Two-sided bounds on the π detachment energies of 4-nitrophenolate

4-Nitrophenolate, C₆H₄NO₃⁻, has the SMILES [O-]c1ccc([N+](=O)[O-])cc1, whose order numbers its heavy atoms. It is held planar, with these (y, z) in Å: O1 (0, −3.22), C2 (0, −1.97), C3 (1.23, −1.18), C4 (1.22, 0.19), C5 (0, 0.91), N6 (0, 2.32), O7 (1.09, 2.93), O8 (−1.10, 2.93), C9 (−1.22, 0.19), C10 (−1.23, −1.18). Hydrogens lie on the outer bisectors, with C–H = 1.09 Å. Ĥ is the Coulomb Hamiltonian of 8 of its 12 valence π electrons (64 electrons in all are frozen) in 8 orbitals: π₃² π₄² π₅² π₆² of Hartree–Fock (RHF) in 6-31G, and the 4 virtual π combinations closest to the STO-3G space. Its rounded integrals define a finite-basis problem, not the continuum one. Energies are in eV, with totals counted from E(RHF) = −508.258 Eh. The Fock levels are π₃ −8.39 (32% on O1), π₄ −7.93 (51% on O8), π₅ −6.04 (25% each on C10 and C3), π₆ −3.53 (27% on C5), π₇ 6.69 (34% on N6), π₈ 10.38, π₉ 11.27 (31% on C2) and π₁₀ 16.17 (21% on C2). Percentages are uncertified weights of orbitals on atoms and, below, of vectors in excitations i → a of the RHF determinant (only the largest are listed).

ψ is the lowest of 1764 ¹A′ states (in Cs). Bound the vertical detachment energies I₁ ≤ I₂ ≤ …, counted within each symmetry, to ²A″ states of C₆H₄NO₃ in the same orbitals, with trial spaces of up to n + 1 holes and n particles (1h, 2h1p, …) and sharp floors under higher levels. Bounds are rounded outwards. Widths are taken from the printed bounds; other table entries, intermediate steps and diagnostics use unrounded values.

As exceptions, the intervals for I + ε and comparisons between bounds come from the printed numbers. In the tables, the Ritz value θ₁ is an upper bound, and so is rounded up.

A converged Temple bound fixes ψ's energy at −1.8593. Counted from there, Ritz values θ_j are upper bounds on I_j. Let W be the Gram matrix of their residuals, with W₁₁ = σ₁². Let β_m be level m + 1, rounded down after an untimed diagonalization and proved by a Cholesky factorization, so that I_(m+1) ≥ β_m. If θ_m < β_m, the eigenvalues of the m×m matrix θ_j δ_jk − W_jk/√((β_m − θ_j)(β_m − θ_k)) are lower bounds on I₁ to I_m (Lehmann; Temple for m = 1).

²A″ has 2352 states, beginning with 82% π₆ hole, 45% π₄ hole, 74% π₅ hole and 59% π₃ hole, and β₁ = 4.95, β₂ = 5.40 and β₃ = 6.60. The bare π₆ hole has θ = 3.527 + 1.859, and 29% of its variance is from 2h1p terms; its largest part is 17% π₄² π₆ → π₇². At 5h4p, θ₁ = 2.718, θ₂ = 4.960, W₁₁ = 0.2429, W₂₂ = 0.3288 and |W₁₂| = 9.548×10⁻⁵. Temple gives I₁ ≥ 2.718 − 0.2429/(4.95 − 2.718) ≈ 2.60. For m = 2 the diagonal is 2.718 − 0.2429/2.682 = 2.63 and 4.960 − 0.3288/0.440 = 4.21, and the coupling 9.548×10⁻⁵/√(2.682×0.440) = 8.79×10⁻⁵, so I₁ ≥ 2.62 and I₂ ≥ 4.21.
space | size | ms | θ₁ | σ₁ | I₁ ≥ (m = 1) | I₁ ≥ (m = 2) | I₁ ≥ (m = 3) | I₂ without β₁ | I₃ without β₂
1h | 4 | 12 | 5.39 | 6.57 | – | – | – | ≤ 7.91 | ≤ 9.79
2h1p | 68 | 17 | 4.41 | 5.87 | −58.60 | – | – | ≤ 6.84 | ≤ 7.08
3h2p | 412 | 22 | 2.94 | 2.65 | −0.57 | – | −5.80 | [−0.62, 5.42] | [1.01, 5.66]
4h3p | 1176 | 170 | 2.79 | 1.69 | 1.45 | −4.01 | 2.03 | [2.90, 5.05] | [3.32, 5.48]
5h4p | 1940 | 720 | 2.718 | 0.493 | 2.608 | 2.627 | 2.655 | [4.75, 4.97] | [5.24, 5.42]
6h5p | 2284 | 1300 | 2.7138 | 0.196 | 2.6965 | 2.6994 | 2.7038 | [4.930, 4.955] | [5.389, 5.410]
At 4h3p, m = 3 is 1.8 times as tight as Temple. At 4h3p, m = 2 is 5.1 times looser than Temple.

The best bounds, including those from β, compare with Koopmans' theorem (ε is the Fock level, as rounded) as follows, for the distinct tabulated levels enclosed to within 2 eV:
state | largest part | I | width/I | Koopmans' −ε | I + ε
1 ²A″ | 82% π₆ hole | [2.7038, 2.7138] | 0.37% | 3.53 | [−0.8262, −0.8162]
2 ²A″ | 45% π₄ hole | [4.95, 4.955] | 0.10% | – | –
3 ²A″ | 74% π₅ hole | [5.40, 5.410] | 0.19% | 6.04 | [−0.640, −0.630]